A negative trion: a lower bound from the local energy, built term by term

Particles 1, 2 and 3 move with masses 1, 1 and 4 and charges −1, −1 and 1, and their centre of mass is at rest. The distances of 1 and 2 from 3 are a and b, and from each other u. Throughout, ∇² stands for Σ∇ᵢ²/mᵢ and ∇f·∇g for Σ∇ᵢf·∇ᵢg/mᵢ, summed over the moving particles. E is the ground-state energy. In units with ħ = 1, in which the Coulomb energy of unit charges at unit distance is 1,
  H = −∇²/2 + V, with V = −1/a − 1/b + 1/u.
A large variational calculation gives E ≈ −0.41867 (computed), and the continuum starts at −0.4. The task is to prove a lower bound without a basis set.

The configurations are |a − b| ≤ u ≤ a + b. The cosines of the triangle's angles at 1, 2 and 3 are c₁ = (a² + u² − b²)/(2au), c₂ = (b² + u² − a²)/(2bu) and c = (a² + b² − u²)/(2ab). The lowest state is unique and has no nodes, so it is a function of a, b and u that is symmetric in a and b. With Δ = ∇²,
  |∇a|² = 5/4, |∇b|² = 5/4, |∇u|² = 2, ∇a·∇b = c/4, ∇a·∇u = c₁, ∇b·∇u = c₂, Δa = 5/(2a), Δb = 5/(2b), Δu = 4/u.

The local energy of φ = exp(−S) is
  W = Hφ/φ = V + ΔS/2 − |∇S|²/2.
For any state ψ of this form, integration by parts gives ⟨ψ|H − W|ψ⟩ = ∫|∇ψ − ψ∇φ/φ|²/2 ≥ 0, so E ≥ inf W (Barta's inequality). Here S must be finite inside the region. It may have cusps, but no kink across a surface, which would add a delta function to W. W is concave in the coefficients of S, so optimizing them is a convex problem with one constraint for each configuration, and only a few constraints are active. Adding a multiple of f to S changes W at the rate Δf/2 − ∇S·∇f. It can raise the best bound by at most its coefficient times the sum of these rates, weighted by the active constraints' Lagrange multipliers. Limits are for ε → 0⁺. Where W diverges, the constraint is that its leading coefficient is not negative, and the rates are those of that coefficient. The rates use the printed coefficients. Multipliers and optimized values are only computed. The multipliers add up to 1, apart from those where W diverges, and negligible ones are left out. “Proved” means that W ≥ the bound, with its denominators cleared, was verified rigorously for all configurations by Bernstein subdivision. Proved bounds are rounded down, and the gaps and their percentages come from the bounds and E as printed.

Start with S = α(a + b) + βu, for which
  W = (5α − 4)/(4a) + (5α − 4)/(4b) + (2β + 1)/u − 5α²/4 − β² − α²c/4 − αβc₁ − αβc₂.
With β = 0 and α = 0.8, E ≥ −0.96 is proved, which leaves a gap of 0.54 to the computed E.
At the optimum, the active constraints are:
  (1) a = 1/ε + 5, b = 5, u = 1/ε (particle 1 far away, in line on the same side of 3): W → −3α²/2 − β² + α/4 − 1/5, multiplier 1
  (2) a = 5 + ε, b = ε, u = 5 (particle 2 at 3, in line on the same side of 3): εW → 5α/4 − 1, multiplier 1.7
Constraint (1) lies on a = 1/ε + b, u = 1/ε, where
  W → (5α − 4)/(4b) − 3α²/2 − β².

Each new term comes from a scan of simple ones, with constants sized from the variational wave function. Every candidate in turn is added, with all the coefficients roughly optimized, and one is picked by how much of the gap it closes, with a penalty for a long Δf. The other candidates shown are sampled afterwards, favouring those that gain, but leaving out any that beat it or nearly tie. Pairs of the candidates shown are tried too, though some may be skipped. A pair is kept only if it looks clearly better than those tried that include the term picked and have no tiny coefficient. The search also tries dropping a term that it added earlier, or changing any constant in it. These tries are reported only when they are adopted.

Round 1. About 120 candidates are tried for a term γf, including these:
  f = a²/(10 + a + b + u) + b²/(10 + a + b + u).
  f = (a − b)²/(2 + u)², Δf = 5(a − b)/(a(2 + u)²) − 5(a − b)/(b(2 + u)²) + (5 − c)/(2 + u)² − 8(a − b)²/(u(2 + u)³) + 8(a − b)(c₂ − c₁)/(2 + u)³ + 12(a − b)²/(2 + u)⁴.
  f = ab/(a + b + u), Δf = 5a/(2b(a + b + u)) + 5b/(2a(a + b + u)) + c/(2(a + b + u)) − a(10 + c + 4c₂)/(2(a + b + u)²) − 4ab/(u(a + b + u)²) − b(10 + c + 4c₁)/(2(a + b + u)²) + ab(9 + c + 4c₁ + 4c₂)/(a + b + u)³.
  f = (a − u)²/(3 + a + u) + (b − u)²/(3 + b + u).
  f = ln(10 + a) + ln(10 + b), Δf = 5/(2a(10 + a)) − 5/(4(10 + a)²) + 5/(2b(10 + b)) − 5/(4(10 + b)²).
The rates are left out, because not all their weighted sums are reliable.
With all the coefficients optimized again:
  f | best γ | bound
  a²/(10 + a + b + u) + b²/(10 + a + b + u) | −0.77 | −0.66
  (a − b)²/(2 + u)² | no gain (meaning under about 1% of what is left to gain)
  ab/(a + b + u) | 0.61 | −0.64
  (a − u)²/(3 + a + u) + (b − u)²/(3 + b + u) | no gain
  ln(10 + a) + ln(10 + b) | 11 | −0.56
Keep ln(10 + a) + ln(10 + b), so that S = α(a + b) + βu + γ(ln(10 + a) + ln(10 + b)).
With γ = 11, β = 0.06 and α = −0.2, E ≥ −0.562 is proved, which leaves a gap of 0.14.
At the optimum, the active constraints are:
  (1) a = 5.71, b = 0.86, u = 5.23 (52° apart as seen from 3): multiplier 0.81
  (2) a = 1/ε + 0.9, b = 0.9, u = 1/ε + 1.8 (particle 1 far away, in line on opposite sides of 3): multiplier 0.19
Constraint (2) lies on a = 1/ε + 0.5ℓ, b = 0.5ℓ, u = 1/ε + ℓ for some ℓ, where
  W → (5α − 4)/(2ℓ) + 5γ/(2ℓ(10 + 0.5ℓ)) − (3γ² + 5γ)/(8(10 + 0.5ℓ)²) − (α + β + 0.5γ/(10 + 0.5ℓ))².

Round 2. About 110 candidates are tried for a term δf, including these:
  f = 1/(10 + a + b + u), Δf = −5/(2a(10 + a + b + u)²) − 5/(2b(10 + a + b + u)²) − 4/(u(10 + a + b + u)²) + (9 + c + 4c₁ + 4c₂)/(10 + a + b + u)³.
  f = ab/(2 + a + b), Δf = 5a/(2b(2 + a + b)) + 5b/(2a(2 + a + b)) + c/(2(2 + a + b)) − a(10 + c)/(2(2 + a + b)²) − b(10 + c)/(2(2 + a + b)²) + ab(5 + c)/(2 + a + b)³.
  f = 1/(20 + a + b), Δf = −5/(2a(20 + a + b)²) − 5/(2b(20 + a + b)²) + (5 + c)/(20 + a + b)³.
  f = ab/(a + b + u).
  f = u²/(30 + a + b + u), Δf = 12/(30 + a + b + u) − 5u²/(2a(30 + a + b + u)²) − 5u²/(2b(30 + a + b + u)²) − 4u(3 + c₁ + c₂)/(30 + a + b + u)² + u²(9 + c + 4c₁ + 4c₂)/(30 + a + b + u)³.
With all the coefficients optimized again:
  f | rates at (1), (2) | weighted sum | best δ | bound
  1/(10 + a + b + u) | 0.00061, 0 | 0.00049 | 9.2 | −0.556
  ab/(2 + a + b) | 0.13, 0.27 | 0.16 | 0.15 | −0.540
  1/(20 + a + b) | 0.00043, 0 | 0.00035 | 75 | −0.544
  ab/(a + b + u) | 0.13, 0.13 | 0.13 | 0.65 | −0.494
  u²/(30 + a + b + u) | 0.079, −0.71 | −0.071 | −0.14 | −0.555
Keep ab/(a + b + u), so that S = α(a + b) + βu + γ(ln(10 + a) + ln(10 + b)) + δab/(a + b + u).
With δ = 0.65, γ = 6, β = 0.04 and α = −0.02, E ≥ −0.496 is proved, which leaves a gap of 0.077.
At the optimum, the active constraints are:
  (1) a = 6.6, b = 1.15, u = 6.1 (60° apart as seen from 3): multiplier 0.7
  (2) a = 1.725, b = 0.945, u = 2.67 (in line on opposite sides of 3): multiplier 0.3

Round 3. About 110 candidates are tried for a term ηf, including these:
  f = ln(200 + a² + u²) + ln(200 + b² + u²), Δf = 39/(2(200 + a² + u²)) − 5a²/(200 + a² + u²)² − 8u²/(200 + a² + u²)² − 8auc₁/(200 + a² + u²)² + 39/(2(200 + b² + u²)) − 5b²/(200 + b² + u²)² − 8u²/(200 + b² + u²)² − 8buc₂/(200 + b² + u²)².
  f = ln(30 + (a − u)²) + ln(30 + (b − u)²).
  f = ln(5 + a + b + u), Δf = 5/(2a(5 + a + b + u)) + 5/(2b(5 + a + b + u)) + 4/(u(5 + a + b + u)) − (9 + c + 4c₁ + 4c₂)/(2(5 + a + b + u)²).
  f = ln(5 + a²) + ln(5 + b²), Δf = 15/(2(5 + a²)) − 5a²/(5 + a²)² + 15/(2(5 + b²)) − 5b²/(5 + b²)².
  f = (b − u)³/(3 + a)² + (a − u)³/(3 + b)².
  f = ln(5 + (a − u)²) + ln(5 + (b − u)²).
With all the coefficients optimized again:
  f | rates at (1), (2) | weighted sum | best η | bound
  ln(200 + a² + u²) + ln(200 + b² + u²) | 0.021, 0.010 | 0.018 | 0.78 | −0.484
  ln(30 + (a − u)²) + ln(30 + (b − u)²) | 0.061, −0.091 | 0.015 | no gain
  ln(5 + a + b + u) | −0.015, −0.014 | −0.015 | −0.27 | −0.491
  ln(5 + a²) + ln(5 + b²) | 0.0046, 0.46 | 0.14 | 0.19 | −0.478
  (b − u)³/(3 + a)² + (a − u)³/(3 + b)² | −0.72, 0.35 | −0.40 | −0.016 | −0.488
  ln(5 + (a − u)²) + ln(5 + (b − u)²) | 0.075, −0.52 | −0.10 | no gain
Keep ln(5 + a²) + ln(5 + b²), so that S = α(a + b) + βu + γ(ln(10 + a) + ln(10 + b)) + δab/(a + b + u) + η(ln(5 + a²) + ln(5 + b²)).
With η = 0.2, δ = 0.54, γ = 6.6, β = 0.03 and α = −0.119, E ≥ −0.479 is proved, which leaves a gap of 0.060.
At the optimum, the active constraints are:
  (1) a = 4.96, b = 1.19, u = 4.85 (78° apart as seen from 3): multiplier 0.937
  (2) a = 1/ε + 1.75, b = 1.75, u = 1/ε + 3.5 (particle 1 far away, in line on opposite sides of 3): multiplier 0.06
  (3) a = 2.7, b = 0.3, u = 3 (in line on opposite sides of 3): multiplier 0.003
  (4) a = 1.2ε, b = 0.5ε, u = 1.7ε (both at 3, in line on opposite sides of 3): the coefficient of 1/ε in W, multiplier 0.06

Round 4. About 110 candidates are tried for a term ζf, including these:
  f = (a − u)²/(10 + a + u)² + (b − u)²/(10 + b + u)².
  f = (a − u)²/(30 + a + u)² + (b − u)²/(30 + b + u)².
  f = 1/(2 + a + b), Δf = −5/(2a(2 + a + b)²) − 5/(2b(2 + a + b)²) + (5 + c)/(2 + a + b)³.
  f = b/(3 + a + u) + a/(3 + b + u).
  f = ln(50 + a² + b²), Δf = (750 + 9a² + 9b² + u²)/(50 + a² + b²)².
With all the coefficients optimized again:
  f | rates at (1), (2), (3), (4) | weighted sum | best ζ | bound
  (a − u)²/(10 + a + u)² + (b − u)²/(10 + b + u)² | 0.012, 0, −0.13, 0 | 0.011 | 0.71 | −0.473
  (a − u)²/(30 + a + u)² + (b − u)²/(30 + b + u)² | 0.0025, 0, −0.019, 0 | 0.0023 | 2.8 | −0.475
  1/(2 + a + b) | 0.0085, 0, −0.12, −0.89 | −0.046 | −0.72 | −0.470
  b/(3 + a + u) + a/(3 + b + u) | −0.018, 0, 0.23, 1.2 | 0.056 | 0.12 | −0.474
  ln(50 + a² + b²) | −0.018, 0, 0.074, 0 | −0.017 | −0.81 | −0.472
Keep 1/(2 + a + b), so that S = α(a + b) + βu + γ(ln(10 + a) + ln(10 + b)) + δab/(a + b + u) + η(ln(5 + a²) + ln(5 + b²)) + ζ/(2 + a + b).
With ζ = −0.7, η = 0.23, δ = 0.7, γ = 5.5, β = 0.027 and α = −0.1, E ≥ −0.472 is proved, which leaves a gap of 0.053.
At the optimum, the active constraints are:
  (1) a = 3.94, b = 1.36, u = 4.24 (93° apart as seen from 3): multiplier 0.41
  (2) a = 7.78, b = 1.76, u = 6.02 (in line on the same side of 3): multiplier 0.32
  (3) a = 2.6, b = 0.6, u = 3.2 (in line on opposite sides of 3): multiplier 0.21
  (4) a = 1/ε + 2.15, b = 2.15, u = 1/ε + 4.3 (particle 1 far away, in line on opposite sides of 3): multiplier 0.06
  (5) a = 1/ε + ε, b = ε, u = 1/ε (particle 2 at 3, particle 1 far away, in line on the same side of 3): εW → 5α/4 + γ/8 + 5δ/8 − 1, multiplier 0.07

Round 5. About 100 candidates are tried for a term κf, including these:
  f = ln(100 + u²), Δf = 12/(100 + u²) − 8u²/(100 + u²)².
  f = au/(a + b + u) + bu/(a + b + u), Δf = (8a³b − 4a³u + 16a²b² − 4a²bu + 4a²u² + 8ab³ − 4ab²u + 4au³ − 4b³u + 4b²u² + 4bu³ + u⁴)/(2abu(a + b + u)²).
  f = ln(0.5 + a + b − u), Δf = 5/(2a(0.5 + a + b − u)) + 5/(2b(0.5 + a + b − u)) − 4/(u(0.5 + a + b − u)) − (9 + c − 4c₁ − 4c₂)/(2(0.5 + a + b − u)²).
  f = 1/(3 + a + u) + 1/(3 + b + u), Δf = −5/(2a(3 + a + u)²) − 4/(u(3 + a + u)²) + (13 + 8c₁)/(2(3 + a + u)³) − 5/(2b(3 + b + u)²) − 4/(u(3 + b + u)²) + (13 + 8c₂)/(2(3 + b + u)³).
  f = ab/(5 + a + b), Δf = 5a/(2b(5 + a + b)) + 5b/(2a(5 + a + b)) + c/(2(5 + a + b)) − a(10 + c)/(2(5 + a + b)²) − b(10 + c)/(2(5 + a + b)²) + ab(5 + c)/(5 + a + b)³.
  f = 1/(5 + a + b + u), Δf = −5/(2a(5 + a + b + u)²) − 5/(2b(5 + a + b + u)²) − 4/(u(5 + a + b + u)²) + (9 + c + 4c₁ + 4c₂)/(5 + a + b + u)³.
With all the coefficients optimized again:
  f | rates at (1), (2), (3), (4), (5) | weighted sum | best κ | bound
  ln(100 + u²) | −0.0030, 0.080, −0.022, 0, 0 | 0.020 | 0.92 | −0.457
  au/(a + b + u) + bu/(a + b + u) | −0.15, 0.12, 0.17, −0.23, 0.31 | 0.021 | no gain
  ln(0.5 + a + b − u) | −0.38, −0.55, 3.9, 1.2, 2.5 | 0.73 | 0.014 | −0.467
  1/(3 + a + u) + 1/(3 + b + u) | 0.016, −0.0035, 0.018, 0, 0 | 0.0092 | 1.5 | −0.462
  ab/(5 + a + b) | −0.0661, −0.229, 0.302, −0.477, 1.25 | 0.022 | no gain
  1/(5 + a + b + u) | 0.0043, 0.00042, 0.00022, 0, 0 | 0.0019 | 8.4 | −0.462
Keep ln(100 + u²), so that S = α(a + b) + βu + γ(ln(10 + a) + ln(10 + b)) + δab/(a + b + u) + η(ln(5 + a²) + ln(5 + b²)) + ζ/(2 + a + b) + κ ln(100 + u²).
With κ = 0.9, ζ = −1, η = 0.24, δ = 0.83, γ = 4.7, β = −0.04 and α = −0.084, E ≥ −0.458 is proved, which leaves a gap of 0.039.
At the optimum, the active constraints are:
  (1) a = 4.96, b = 1.42, u = 5.07 (86° apart as seen from 3): multiplier 0.7
  (2) a = 2.635, b = 0.675, u = 3.31 (in line on opposite sides of 3): multiplier 0.13
  (3) a = 1/ε + 2.3, b = 2.3, u = 1/ε (particle 1 far away, in line on the same side of 3): multiplier 0.13
  (4) a = 6.4, b = 1.7, u = 4.7 (in line on the same side of 3): multiplier 0.03
  (5) a = 0.65, b = 0.65, u = 1.3 (in line on opposite sides of 3): multiplier 0.01
  (6) a = 1/ε + ε, b = ε, u = 1/ε (particle 2 at 3, particle 1 far away, in line on the same side of 3): εW → 5α/4 + γ/8 + 5δ/8 − 1, multiplier 0.093
Constraint (5) lies on a = 0.5u, b = 0.5u, where
  W = (80α + 32β + 7δ − 48)/(16u) + 5γ/(u(10 + 0.5u)) − 5γ/(4(10 + 0.5u)²) + 6κ/(100 + u²) − 4κu²/(100 + u²)² − 5ζ/(u(2 + u)²) + 2ζ/(2 + u)³ + 15η/(2(5 + 0.25u²)) − 5ηu²/(4(5 + 0.25u²)²) − (α + β + δ/8 + γ/(10 + 0.5u) + 2κu/(100 + u²) − ζ/(2 + u)² + ηu/(5 + 0.25u²))².

Round 6. About 70 candidates are tried for a term νf, including these:
  f = 1/(10 + a + b + u).
  f = au/(a + b + u) + bu/(a + b + u).
  f = ln(2 + a + b), Δf = 5/(2a(2 + a + b)) + 5/(2b(2 + a + b)) − (5 + c)/(2(2 + a + b)²).
  f = (a − b)²/(2 + u), Δf = 5(a − b)/(a(2 + u)) − 5(a − b)/(b(2 + u)) + (5 − c)/(2 + u) − 4(a − b)²/(u(2 + u)²) + 4(a − b)(c₂ − c₁)/(2 + u)² + 4(a − b)²/(2 + u)³.
With all the coefficients optimized again:
  f | rates at (1), (2), (3), (4), (5), (6) | weighted sum | best ν | bound
  1/(10 + a + b + u) | 0.0016, −0.00026, 0, 0.000082, −0.015, 0 | 0.00094 | 15 | −0.449
  au/(a + b + u) + bu/(a + b + u) | −0.14, 0.14, 0.11, 0.18, 0.75, 0.31 | −0.024 | no gain
  ln(2 + a + b) | −0.053, 0.18, 0, −0.090, 0.71, 0 | −0.0093 | no gain
  (a − b)²/(2 + u) | 0.18, −0.025, −0.10, −0.48, 0.91, −2.5 | −0.13 | −0.087 | −0.452
Keep 1/(10 + a + b + u), so that S = α(a + b) + βu + γ(ln(10 + a) + ln(10 + b)) + δab/(a + b + u) + η(ln(5 + a²) + ln(5 + b²)) + ζ/(2 + a + b) + κ ln(100 + u²) + ν/(10 + a + b + u).
With ν = 14, κ = 0.7, ζ = −2.2, η = 0.25, δ = 0.87, γ = 4, β = 0.004 and α = −0.033, E ≥ −0.451 is proved, which leaves a gap of 0.032.
The search went further, but those steps are left out, as each gained little or was not proved.

In all, S = −0.033(a + b) + 0.004u + 4(ln(10 + a) + ln(10 + b)) + 0.87ab/(a + b + u) + 0.25(ln(5 + a²) + ln(5 + b²)) − 2.2/(2 + a + b) + 0.7 ln(100 + u²) + 14/(10 + a + b + u)
gives E ≥ −0.451. The gap is 6.0% of the first one, and 170% of the binding energy. Optimized, all the terms give −0.449, and leaving out one that was added earlier would give:
  without ln(10 + a) + ln(10 + b): −0.489
  without ab/(a + b + u): −0.525
  without ln(5 + a²) + ln(5 + b²): −0.476
  without 1/(2 + a + b): −0.466
  without ln(100 + u²): −0.465